SiH₃ torsion in 1,1,1-trichlorodisilane: the A–E splitting

The SiH₃ group of 1,1,1-trichlorodisilane (SMILES [SiH3][Si](Cl)(Cl)Cl) turns about its Si–Si bond. In cm⁻¹, on 2π-periodic functions,

H = −2.84 d²/dφ² + V, V = 453(1 − cos 3φ)/2 + (1 − cos 6φ)/2.

V was fitted to MP2/def2-TZVP energies along a relaxed scan, and F = 2.84 comes from the reduced moment of inertia; the rounded numbers define H.

H mixes the waves exp(imφ) only within a class of m modulo 3. Let E_A and E_E be the lowest levels for m ≡ 0 and m ≡ 1, and bound δ = E_E − E_A. All claims are about this model, not about experiment.

Bounds, including derived ones, are rounded outwards (lower ones down, upper ones up). Widths, ratios and the difference of two Ritz values come from the printed numbers.

With c = cos 3φ, V = 227.5 − 226.5c − c² ≥ 0. The positive function exp(bc) has local energy Hψ/ψ = V + 25.56(bc − b²(1 − c²)). At b = 2 that is 125.26 − 175.38c + 101.24c², least at c = 0.866, so by Barta's inequality both levels are at least 49.30.

In plane waves the diagonal is 2.84m² + 227, and m is coupled to m ± 3 by −113.25 and to m ± 6 by −0.25. For E_E keep the 5 waves m = −5, −2, 1, 4, 7, whose diagonal entries are 298, 238.36, 229.84, 272.44, 366.16. The lowest eigenvector of this block is about (0.266, 0.565, 0.642, 0.417, 0.153), and gives E_E ≤ 56.4.

Since V ≥ 0 and E_E ≤ 56.4, on the omitted waves H − E_E is at least the diagonal matrix 2.84m² − 56.4, which is 125.36 at m = −8, 227.6 at m = 10, 287.24 at m = −11 and 423.56 at m = 13, and larger beyond. Eliminating them (a Schur complement) therefore takes at most Σₘ H_am H_mb/(2.84m² − 56.4) from the block, as a matrix in a and b. The corners lose 113.25²/125.36 + 0.25²/287.24 = 102.31 at m = −5 and 113.25²/227.6 + 0.25²/423.56 = 56.351 at m = 7; the off-diagonal entries beside them lose 0.226 and 0.124, and the diagonal loses 0.000499 at m = −2 and 0.000275 at m = 4. With 42.9 subtracted from its diagonal, the lowered block has the positive pivots 152.8, 111.2, 71.20, 48.60, 0.59. So E_E ≥ 42.9.

Keeping more waves of least |m| in each class gives (fewer than 3 do not bound δ, and are left out):

waves | E_A | E_E | δ | width/final δ | time
3 | [−346, 79] | ≤ 81.1 | no bound | – | 7 ms
5 | [47.39, 55.56] | [42.9, 56.4] | [−13, 10] | 480000 | 20 ms
7 | [52.21, 52.56] | [52.10, 52.66] | [−0.46, 0.45] | 19000 | 30 ms
9 | [52.3476, 52.3560] | [52.345, 52.362] | [−0.011, 0.015] | 540 | 50 ms
11 | [52.34995, 52.35007] | [52.34996, 52.35023] | [−0.00011, 0.00028] | 8.1 | 70 ms
13 | [52.34997367, 52.34997463] | [52.3500212, 52.3500239] | [4.65×10⁻⁵, 5.03×10⁻⁵] | 0.079 | 100 ms
15 | [52.3499738247, 52.3499738297] | [52.350021694, 52.350021711] | [4.7864×10⁻⁵, 4.7887×10⁻⁵] | 0.00048 | 100 ms
17 | [52.34997382533, 52.34997382536] | [52.35002169682, 52.35002169689] | [4.787146×10⁻⁵, 4.787156×10⁻⁵] | 2.1×10⁻⁶ | 200 ms

With 3 waves the omitted floor, 71 at |m| = 5, is not above the rounded upper bound 81.1, so E_E has no Schur bound. Barta's bound misses E_A by 3.0, or 63000 times δ, and the Schur bound overtakes it with 7 waves. The two levels' brackets separate with 13 waves. The difference of two Ritz values is no bound: with 11 waves it is 0.00016. For 1,1,1-trichlorodisilane the splitting is 1.4351 to 1.4352 MHz, 1.69×10⁻⁵ of the free rotor's value 2.84 cm⁻¹.

Changing one thing at a time:

change | waves | E_A | δ | lower end/4.787146×10⁻⁵
SiD₃ (F = 1.44) | 21 | [37.630, 37.631] | [4.489×10⁻⁸, 4.491×10⁻⁸] | 0.000938
SiT₃ (F = 0.979) | 25 | [31.153, 31.154] | [2.658×10⁻¹⁰, 2.659×10⁻¹⁰] | 5.55×10⁻⁶
cos 6φ term dropped | 17 | [52.152, 52.153] | [4.86118×10⁻⁵, 4.86119×10⁻⁵] | 1.02
coefficient 453 lowered to 390 | 15 | [48.476, 48.477] | [0.0001434, 0.0001435] | 3.00
coefficient 453 raised to 520 | 17 | [56.184, 56.185] | [1.602×10⁻⁵, 1.603×10⁻⁵] | 0.335

Without the term in cos 6φ H is Mathieu's operator with q = 453/25.56 ≈ 17.7230. The deep-well formula 153.36·√(2/π)·q^(3/4)·exp(−4√q) gives 5.138×10⁻⁵, which is 1.06 times the certified 4.86118×10⁻⁵.

Gaps and ratios use the printed bounds unless stated. Intermediate decimals and uncertified values are each rounded from full precision. The final splitting is the row with 17 waves.